Two electrons in an elliptic quantum dot in a magnetic field

Two electrons in a trap with frequencies 1 and 3, and a magnetic field of cyclotron frequency 1.5, have the relative Hamiltonian H = p² + ¼[1.5625x² + 9.5625y²] − 0.75L + λ/r on ℝ², in oscillator units, with λ = 6 and L the angular momentum. E₁ ≤ E₂ ≤ … are its singlet levels that are even under inversion.

Bounds, including ρ, are rounded outwards (lower ones down, upper ones up), and the starting bound on E₉ is lowered by a further 0.001. Gaps come from the printed numbers.

At λ = 0 the modes have frequencies ½[√(4² + 1.5²) ∓ √(2² + 1.5²)], so the levels 0.8860(i + ½) + 3.3860(j + ½), with i + j even, begin with 2.1360 at (0, 0), 3.9080 at (2, 0), 5.6800 at (4, 0), 6.4080 at (1, 1), 7.4520 at (6, 0), 8.1800 at (3, 1), 8.9080 at (0, 2), 9.2240 at (8, 0) and 9.9520 at (5, 1). The tangent 6/r ≥ 9/2.31 − 3r²/2.31³ takes 0.9735 off each squared trap frequency, leaving modes 0.1438 and 3.2066. So E₁ ≥ 5.571 from 3.8961 + 0.5 × 0.1438 + 0.5 × 3.2066 and E₂ ≥ 5.858 from 3.8961 + 2.5 × 0.1438 + 0.5 × 3.2066.

Trial functions are rᵏ exp(ilθ) exp(−0.5r²), with θ the angle from the x axis and |l| ≤ k ≤ D, where the two lowest powers of l = 0 enter only as 1 + λr to keep ⟨H²⟩ finite. H sends rᵏ to (l² − k²)rᵏ⁻² + λrᵏ⁻¹ + (2k + 2 − 0.75l)rᵏ + (1.390625 − 2 cos²θ)rᵏ⁺², and between l = −2, 0 and 2, cos²θ has diagonal 1/2, 1/2, 1/2 and couplings 1/4 and 1/4.

Levels rise with λ, and if Eₙ₊₁ ≥ ρ, a state with mean η < ρ and variance σ² proves Eₙ ≥ η − σ²/(ρ − η). So start from E₉ ≥ 9.951, and raise λ while the Ritz value of E₈ (D = 28) stays under that.
λ | Ritz values just below η | η − σ²/(ρ − η) | from here on
1 | 7.14, 7.93, 8.78, 9.61 | 9.80108 − 0.00153/(9.951 − 9.80108) | E₈ ≥ 9.79
1.3 | 6.44, 7.33, 8.07, 8.95 | 9.731658 − 0.01171/(9.79 − 9.731658) | E₇ ≥ 9.53
2.3 | 5.77, 7.04, 7.94, 8.54 | 9.4842 − 0.00044/(9.53 − 9.4842) | E₆ ≥ 9.474
4.1 | 5.46, 6.88, 8.11, 8.87 | 9.4235 − 0.0019/(9.474 − 9.4235) | E₅ ≥ 9.385
5.1 | 5.94, 7.39, 8.65 | 9.3321 − 0.00041/(9.385 − 9.3321) | E₄ ≥ 9.324

At λ = 6, take ρ = 9.324. On the lowest three Ritz vectors, each negative eigenvalue μ of H − ρ against (H − ρ)² gives one of Lehmann's lower bounds ρ + 1/μ, from E₃ down. E₁'s gap is relative to its Coulomb shift 4.21.
D | functions | E₃ | E₂ | E₁ | σ² for E₁ | gap | time
4 | 12 | [6.76, 10.45] | [−40.75, 9.28] | ≤ 6.783 | 1.4 | – | 8 ms
6 | 24 | [6.97, 9.80] | [5.51, 8.59] | ≤ 6.502 | 0.68 | – | 10 ms
8 | 40 | [7.40, 9.56] | [6.23, 8.19] | ≤ 6.397 | 0.31 | – | 20 ms
12 | 84 | [7.86, 9.29] | [6.34, 7.87] | [−9.72, 6.35] | 0.043 | 382% | 30 ms
16 | 144 | [7.91, 9.15] | [7.17, 7.81] | [6.3402, 6.3438] | 0.0035 | 0.086% | 70 ms
24 | 312 | [9.077, 9.109] | [7.80077, 7.80115] | [6.3435249, 6.3435281] | 9.3×10⁻⁶ | 7.6×10⁻⁵% | 0.22 s
32 | 544 | [9.10750, 9.10765] | [7.80111624, 7.80111715] | [6.343527704, 6.343527710] | 1.3×10⁻⁸ | 1.4×10⁻⁷% | 0.46 s
Neither 3.9080 nor 5.858 could have served as Temple's ρ for E₁. E₁'s trial state has weights 0.0002, 0.0036, 0.0412, 0.2520, 0.3765, 0.2153, 0.0800, 0.0235, 0.0059, 0.0013, 0.0003 in l = −6, −4, −2, 0, 2, 4, 6, 8, 10, 12, 14, and under 0.0001 in each other l.